Blume–Capel model on the honeycomb lattice, with J₁, J₃, h and D

The infinite honeycomb lattice consists of the integer points (x, y) with x − y not divisible by 3, with metric R² = x² + xy + y². Each site has a spin S = 0 or ±1, and H = Σ J SᵢSⱼ + Σ D Sᵢ² − Σ h Sᵢ, counting each pair once, with couplings labelled by symmetry class.

class | R² | example | pairs per site
1 | 1 | (1,0) to (0,1) | 3/2
3 | 4 | (−1,0) to (1,0) | 3/2

Bound the ground-state energy per site, E₀, for (J₁, J₃, h, D) = (5, −1, 1, 3), (−8, 7, 11, 8), (3, −2, 1, 1), (4, −2, 11, 4), (3, −1, 1, 2), (8, −2, 14, 7) and (6, −1, 17, 3).

With spatial averages M = ⟨S⟩, Q = ⟨S²⟩ and C = ⟨SᵢSⱼ⟩, the energy per site is E = (3/2)J₁C₁ + (3/2)J₃C₃ − hM + DQ. An inequality that holds in every state of a small cluster can be averaged over all the cluster's symmetry images. That makes it a linear constraint on these moments in any configuration, periodic or not. Below, a, b, c, … are the values on a cluster's sites, in order, and brackets give the classes of their pairs. Each step adds a constraint that the last optimum violates, and minimizes E again. The steps were picked from a wider search, with the final certificate known.

For (5, −1, 1, 3), E = −M + 3Q + (15/2)C₁ − (3/2)C₃. Term by term, E ≥ −10 at the moments (M, Q, C₁, C₃) = (1, 0, −1, 1).
On the site a (1,0), the integer N = a has ⟨N⟩ = M and ⟨N²⟩ = Q, so N(N−1) ≥ 0 gives L₁ = −M + Q ≥ 0. It was −1 at the last optimum; now linear programming gives E ≥ −9 at (0, 0, −1, 1).
On (1,0), (0,1) [in class 1], (a+b)(a+b+1) ≥ 0 gives L₂ = M + Q + C₁ ≥ 0. It was −1; now E ≥ −8 at (1/2, 1/2, −1, 1).
On the sites of L₂, (a+b)(a+b−1) ≥ 0 gives L₃ = −M + Q + C₁ ≥ 0. It was −1; now E ≥ −6 at (0, 1, −1, 1).
On the 4-site cluster a (1,0), b (2,0), c (0,1), d (1,2) [ab, ac in class 1; bc, bd, cd in a further class 2, with R² = 3; ad in 3], N = 3a+2b+2c−d has ⟨N⟩ = 6M and ⟨N²⟩ = 18Q + 24C₁ − 6C₃, so N(N−1) ≥ 0 gives L₄ = −M + 3Q + 4C₁ − C₃ ≥ 0. It was −2; now E ≥ −3 at (0, 1, −1, −1).
The certificate is E + 3 = (1/2)L₂ + (3/2)L₄ + 2(1 − Q) + (1 + C₁), in which no term is negative. From above, a search of periodic cells suggests S = −1 where x − y ≡ 1 mod 3; otherwise S = +1 (2-site cell). Per cell SᵢSⱼ sums to −3 over 3 and −3 over 3 pairs, which matches the optimum, so E₀ = −3.
Relative to the ordering energy (a uniformly random configuration’s energy minus this one’s), 2 + 3 = 5, the gap went 140%, 120%, 100%, 60%, 0, and dropping one constraint reopens it to 10% (L₂) or 60% (L₄). For general couplings the multipliers are (−3J₃ − 2h)/2 on L₂, −3J₃/2 on L₄, −6J₃ − h − D on (1 − Q) and (3J₁ + 15J₃ + 2h)/2 on (1 + C₁). Varying h alone, the proof holds for 0 ≤ h ≤ 3/2.

For (−8, 7, 11, 8), E = −11M + 8Q − 12C₁ + (21/2)C₃. With L₁ to L₄, E ≥ −51/2 at (1, 1, 1, −1).
On (−1,0), (1,0) [in class 3], (a+b)(a+b−1) ≥ 0 gives L₅ = −M + Q + C₃ ≥ 0. It was −1; now E ≥ −15 at (1, 1, 1, 0).
On the sites of L₅, (a+b−1)(a+b−2) ≥ 0 gives L₆ = 1 − 3M + Q + C₃ ≥ 0. It was −1; now E ≥ −59/4 at (1/2, 1, 1, −1/2).
On the sites of L₅, −a − b + ab ≥ −1 in all 3² states, so L₇ = 1 − 2M + C₃ ≥ 0. It was −1/2; now E ≥ −29/2 at (0, 1, 1, −1).
On the sites of L₄, N = 3a−2b−2c+d has ⟨N⟩ = 0 and ⟨N²⟩ = 18Q − 24C₁ + 6C₃, so N(N−1) ≥ 0 gives L₈ = 3Q − 4C₁ + C₃ ≥ 0. It was −2; now E ≥ −17/2 at (0, 1, 1/2, −1).
On a (1,0), b (2,0), c (0,1), d (2,1), e (0,2), add these lines, whose means follow the arrows:
  −(b + c + d + e) → −4M
  2(b² + c²) + d² + e² → 6Q
  −3(ab + ac + bd + ce) → −12C₁
  3(be + cd) → 6C₃
  ad + ae − 2de → 0, in class 2
Over 3⁵ states the least sum is −4, so L₉ = 2 − 2M + 3Q − 6C₁ + 3C₃ ≥ 0. It was −1; now E ≥ −13/2 at (2/5, 3/5, 2/5, −1/5).
The certificate is E + 13/2 = 2L₅ + (5/2)L₇ + 2L₉. Take S = −1 where x − y ≡ 1, 2 mod 6; otherwise S = +1 (4-site cell). Per cell SᵢSⱼ sums to 2 over 6 and −6 over 6 pairs, and the moments are (0, 1, 1/3, −1), so E₀ = −13/2.
Relative to the ordering energy, 16/3 + 13/2 = 71/6, the gap went 161%, 72%, 70%, 68%, 17%, 0, and dropping one constraint reopens it to 11% (L₅), 11% (L₇) or 17% (L₉). The simpler choice of S = +1 everywhere has moments (1, 1, 1, 1), so the certificate's nonzero term is L₅ = 1, and it lies 2·1 = 2 above the lower bound.

For (3, −2, 1, 1), E = −M + Q + (9/2)C₁ − 3C₃. With L₁ to L₉, E ≥ −43/10 at (−2/5, 1, −3/5, 1).
On the sites of L₄, N = 3a+2b+2c−d has ⟨N⟩ = 6M and ⟨N²⟩ = 18Q + 24C₁ − 6C₃, so N(N+1) ≥ 0 gives L₁₀ = M + 3Q + 4C₁ − C₃ ≥ 0. It was −4/5; now E ≥ −17/4 at (0, 1, −1/2, 1).
On the sites of L₄, 2a² + 3ab + 3ac − 2ad + 2bc − bd − cd ≥ −2 in all 3⁴ states, so L₁₁ = 1 + Q + 3C₁ − C₃ ≥ 0. It was −1/2; now E ≥ −25/6 at (2/3, 1, −1/3, 1).
On the sites of L₄, N = 3a+2b+2c−d has ⟨N⟩ = 6M and ⟨N²⟩ = 18Q + 24C₁ − 6C₃, so (N−1)(N−2) ≥ 0 gives L₁₂ = 1 − 9M + 9Q + 12C₁ − 3C₃ ≥ 0. It was −3; now E ≥ −23/6 at (1/3, 1, −1/3, 1).
On a (1,0), b (2,0), c (−1,1), d (0,1), e (0,2), add:
  −(a + c + d + e) → −4M
  3(b² + e²) → 6Q
  3de + ab + ad + cd → 6C₁
  −6be → −6C₃
  ac + ce − 2bd → 0, in class 2
Over 3⁵ states the least sum is −2, so L₁₃ = 1 − 2M + 3Q + 3C₁ − 3C₃ ≥ 0. It was −2/3; now E ≥ −7/2 at (0, 1, −1/3, 1).
The certificate is E + 7/2 = L₁₁ + (1/2)L₁₃ + (3/2)(1 − Q) + (1/2)(1 − C₃). Take S = −1 where x + y ≡ 0 mod 2; otherwise S = +1 (4-site cell). Per cell SᵢSⱼ sums to −2 over 6 and 6 over 6 pairs, which matches the optimum, so E₀ = −7/2.
Relative to the ordering energy, 2/3 + 7/2 = 25/6, the gap went 19%, 18%, 16%, 8.0%, 0, and dropping one constraint reopens it to 8.7% (L₁₁) or 8.0% (L₁₃). As C₁ = −1/3 + (1/3)L₁₁ + (1/3)(1 − Q) − (1/3)(1 − C₃), any configuration within ε of E₀ has −1/3 − (2/3)ε ≤ C₁ ≤ −1/3 + (1/3)ε.

For (4, −2, 11, 4), E = −11M + 4Q + 6C₁ − 3C₃. With L₁ to L₁₃, E ≥ −8 at (1, 1, 1/3, 1).
On the sites of L₂, (a+b−1)(a+b−2) ≥ 0 gives L₁₄ = 1 − 3M + Q + C₁ ≥ 0. It was −2/3; now E ≥ −6 at (5/7, 1, 1/7, 1).
On the sites of L₂, −a − b + ab ≥ −1 in all 3² states, so L₁₅ = 1 − 2M + C₁ ≥ 0. It was −2/7; now E ≥ −38/7 at (5/7, 5/7, 3/7, 1).
On the sites of L₅, (a−b)(a−b−1) ≥ 0 gives L₁₆ = Q − C₃ ≥ 0. It was −2/7; now E ≥ −104/21 at (11/21, 11/21, 1/21, 11/21).
On a cluster of 5 sites, optimized weights (not listed), checked on all 3⁵ states, give L₁₇ = 6 − 20M + 11Q + 12C₁ − 7C₃ ≥ 0. It was −38/21; now E ≥ −9/2 at (3/4, 3/4, 1/2, 3/4).
The certificate is E + 9/2 = 3L₁₅ + (5/4)L₁₆ + (1/4)L₁₇. Take S = −1 at (0,1), (2,1); otherwise S = +1, with periods (2,2), (−2,4) (8-site 2×2 cell). Per cell SᵢSⱼ sums to 0 over 12 and 12 over 12 pairs, and the moments are (1/2, 1, 0, 1), so E₀ = −9/2.
Relative to the ordering energy, 8/3 + 9/2 = 43/6, the gap went 49%, 21%, 13%, 6.3%, 0, and dropping one constraint reopens it to 5.9% (L₁₅), 2.3% (L₁₆) or 6.3% (L₁₇). The simpler choice of S = +1 everywhere has moments (1, 1, 1, 1), so the certificate's nonzero term is L₁₇ = 2, and it lies (1/4)·2 = 1/2 above the lower bound.

For (3, −1, 1, 2), E = −M + 2Q + (9/2)C₁ − (3/2)C₃. With L₁ to L₁₇, E ≥ −109/84 at (2/7, 41/42, −3/7, 29/42).
On a (1,0), b (2,0), c (0,1), d (1,2), add:
  d − 2(b + c) − 3a → −6M
  4a² + 2(b² + c²) → 8Q
  6(ab + ac) → 12C₁
  −3ad → −3C₃
  4bc − 2(bd + cd) → 0, in class 2
Over 3⁴ states the least sum is −1, so L₁₈ = 1 − 6M + 8Q + 12C₁ − 3C₃ ≥ 0. It was −5/42; now E ≥ −9/7 at (2/7, 1, −3/7, 5/7).
On a (2,−2), b (0,−1), c (1,−1), d (3,−1), e (1,0), f (2,0), g (−1,1), k (0,1), l (2,1), m (0,2), add:
  −2(a + b + d + g + l + m) − 4(c + f + k) − 8e → −32M
  3(c² + f² + k²) + 2(a² + b² + d² + g² + l² + m²) → 21Q
  8(ac + bc + df + fl + gk + km) + 4(ce + ef + ek) → 60C₁
  −4(af + bk + cd + cg + fm + kl) → −24C₃
  4(ab + dl + gm) + 2(ae + be + de + eg + el + em) − 2(cf + ck + fk) − 6(ad + bg + lm) → 0, in class 2
Over 3¹⁰ states the least sum is −23, so L₁₉ = 23 − 32M + 21Q + 60C₁ − 24C₃ ≥ 0. It was −8; now E ≥ −107/90 at (1/30, 31/45, −31/90, 59/90).
On a (1,−1), b (−1,0), c (1,0), d (2,0), e (0,1), add:
  8c² → 8Q
  8(ac + ce) + 2cd → 18C₁
  −6bc → −6C₃
  4ae + ad + de − 3(ab + be) → 0, in class 2
Over 3⁵ states the least sum is −4, so L₂₀ = 2 + 4Q + 9C₁ − 3C₃ ≥ 0. It was −14/45; now E ≥ −8/7 at (1/7, 1, −5/7, −1/7).
The certificate is E + 8/7 = (15/224)L₁₅ + (11/224)L₁₈ + (1/56)L₁₉ + (69/224)L₂₀. Take S = 0 at (0,1), (5,1); S = −1 at (1,−7), (2,−6), (0,−5), (3,−5), (1,−4), (4,−4), (−1,−3), (2,−3), (0,−2), (3,−2), (5,−2), (−3,−1), (1,−1), (6,−1), (−5,0), (−2,0), (2,0), (4,0), (8,0), (−4,1), (−1,1), (6,1), (−6,2), (−3,2), (1,2), (3,2), (7,2), (−5,3), (−1,3), (4,3), (−3,4), (0,4), (2,4), (5,4), (−2,5), (3,5), (−1,6), (1,6), (2,7), (0,8), (1,9), (2,10); otherwise S = +1, with periods (−6,12), (9,6) (96-site cell). Per cell SᵢSⱼ sums to −110 over 144 and −50 over 144 pairs, and the moments are (5/48, 47/48, −55/72, −25/72), so −8/7 ≤ E₀ ≤ −17/16. The gap, (15/224)·(1/36) + (11/224)·(1/12) + (1/56)·(131/48) + (69/224)·(1/12) = 9/112, comes from L₁₅ = 1/36, L₁₈ = 1/12, L₁₉ = 131/48 and L₂₀ = 1/12. The search did not close it.
Relative to the ordering energy, 4/3 + 17/16 = 115/48, the gap went 9.8%, 9.3%, 5.3%, 3.4%, and dropping one constraint widens it to 4.2% (L₁₈), 9.3% (L₁₉) or 5.3% (L₂₀). Dropping just L₁₅ costs nothing. The simpler choice of S = −1 where x − y ≡ 1 mod 3; otherwise S = +1 (2-site cell) has moments (0, 1, −1, −1), so the certificate's nonzero term is L₁₉ = 8, and it lies (1/56)·8 = 1/7 above the lower bound.

For (8, −2, 14, 7), E = −14M + 7Q + 12C₁ − 3C₃. With L₁ to L₂₀, E ≥ −16888/3783 at (493/1261, 2855/3783, −275/1261, 2089/3783).
On a (1,−1), b (1,0), c (2,0), d (0,1), e (2,1), f (0,2), add:
  −5(a + c + d) − 12b → −27M
  6b² + 3(c² + d²) + a² + e² + f² → 15Q
  6(ab + bc + bd) + 3(ce + df) → 24C₁
  −3(cf + de) → −6C₃
  2(ac + ad) − 2(cd + ef) → 0, in class 2
Over 3⁶ states the least sum is −6, so L₂₁ = 2 − 9M + 5Q + 8C₁ − 2C₃ ≥ 0. It was −2248/3783; now E ≥ −2000/543 at (77/181, 511/543, −27/181, 457/543).
On a (1,−1), b (−1,0), c (1,0), d (2,0), e (−1,1), f (0,1), g (0,2), k (1,2), add:
  −2(a + d) − 4(e + g) − 10(c + f) → −32M
  4(c² + f²) + a² + d² + e² + g² → 12Q
  6cf + 4(ac + cd + ef + fg) + be + gk → 24C₁
  −(bc + ck) − 2(ae + dg) → −6C₃
  2eg − (ab + dk) → 0, in class 2
Over 3⁸ states the least sum is −10, so L₂₂ = 5 − 16M + 6Q + 12C₁ − 3C₃ ≥ 0. It was −86/181; now E ≥ −742/207 at (17/69, 191/207, −35/69, 35/207).
The certificate is E + 742/207 = (4/23)L₁₅ + (1/207)L₁₉ + (26/23)L₂₁ + (43/207)L₂₂. Take S = +1 where x − y ≡ 2 mod 3; otherwise S = 0 (2-site cell). Per cell SᵢSⱼ sums to 0 over 3 and 0 over 3 pairs, and the moments are (1/2, 1/2, 0, 0), so −742/207 ≤ E₀ ≤ −7/2. The gap, (1/207)·(35/2) = 35/414, comes from L₁₉ = 35/2. The search did not close it.
Relative to the ordering energy, 14/3 + 7/2 = 49/6, the gap went 12%, 2.2%, 1.0%, and dropping one constraint widens it to 1.2% (L₁₅), 1.2% (L₁₉), 3.7% (L₂₁) or 2.2% (L₂₂).

For (6, −1, 17, 3), E = −17M + 3Q + 9C₁ − (3/2)C₃. With L₁ to L₂₂, E ≥ −769/106 at (31/53, 31/53, 9/53, 21/53).
On a cluster of 5 sites, optimized weights (not listed), checked on all 3⁵ states, give L₂₃ = 6 − 21M + 11Q + 12C₁ − 6C₃ ≥ 0. It was −10/53; now E ≥ −101/14 at (4/7, 4/7, 1/7, 1/3).
On (0,1), (3,1), (0,4) [all pairs in a further class 5, with R² = 9], (a+b+c−1)(a+b+c−2) ≥ 0 gives 2 − 9M + 3Q + 6C₅ ≥ 0. On a (1,−1), b (−1,0), c (1,0), d (2,0), e (0,1) [ac, cd, ce in 1; ab, ad, ae, be, de in 2; bc in 3; bd in 5], N = a−b+2c+d+e has ⟨N⟩ = 4M and ⟨N²⟩ = 8Q + 12C₁ − 4C₃ + 2C₂ − 2C₅, so (N−2)(N−3) ≥ 0 gives 3 − 10M + 4Q + 6C₁ − 2C₃ + C₂ − C₅ ≥ 0. On a (3,−1), b (−1,0), c (1,0), d (0,1), e (2,1), f (0,2) [cd, df in 1; ac, ae, bd, ce, cf, ef in 2; bc, de in 3; ad, bf in a further class 4, with R² = 7; af in 5; ab, be in a further class 7, with R² = 13], N = a−b+c+2d−e+2f has ⟨N⟩ = 4M and ⟨N²⟩ = 12Q + 12C₁ − 6C₃ − 6C₂ + 4C₅, so (N−2)(N−3) ≥ 0 gives 3 − 10M + 6Q + 6C₁ − 3C₃ − 3C₂ + 2C₅ ≥ 0. Adding these three with weights 1, 18 and 6 cancels C₂ and C₅ and leaves L₂₄ = 74 − 249M + 111Q + 144C₁ − 54C₃ ≥ 0. It was −16/7; now E ≥ −43/6 at (2/3, 2/3, 1/3, 5/9).
The certificate is E + 43/6 = (21/4)L₁₅ + (1/16)L₂₃ + (1/48)L₂₄. Take S = 0 at (0,−1), (5,0), (0,1), (2,1), (1,3), (1,5); otherwise S = +1, with periods (3,3), (−3,6) (18-site 3×3 cell). Per cell SᵢSⱼ sums to 9 over 27 and 15 over 27 pairs, which matches the optimum, so E₀ = −43/6.
Relative to the ordering energy, 2 + 43/6 = 55/6, the gap went 0.96%, 0.52%, 0, and dropping one constraint reopens it to 15% (L₁₅), 0.045% (L₂₃) or 0.52% (L₂₄). For general couplings the multipliers are (2J₃ + h + D − 3J₁)/2 on L₁, (6h − 12J₁ − 9J₃ − 6D)/4 on L₁₅, (6h − 18J₁ − 25J₃ − 6D)/16 on L₂₃ and (6J₁ + 7J₃ − 2h + 2D)/48 on L₂₄. Varying h alone, the proof holds for 17 ≤ h ≤ 35/2. Above 35/2 the structure is beaten by S = 0 at (0,1), (2,1); otherwise S = +1, with periods (2,2), (−2,4) (8-site 2×2 cell), with moments (3/4, 3/4, 1/2, 3/4).

The searches whose results were kept took 3 s.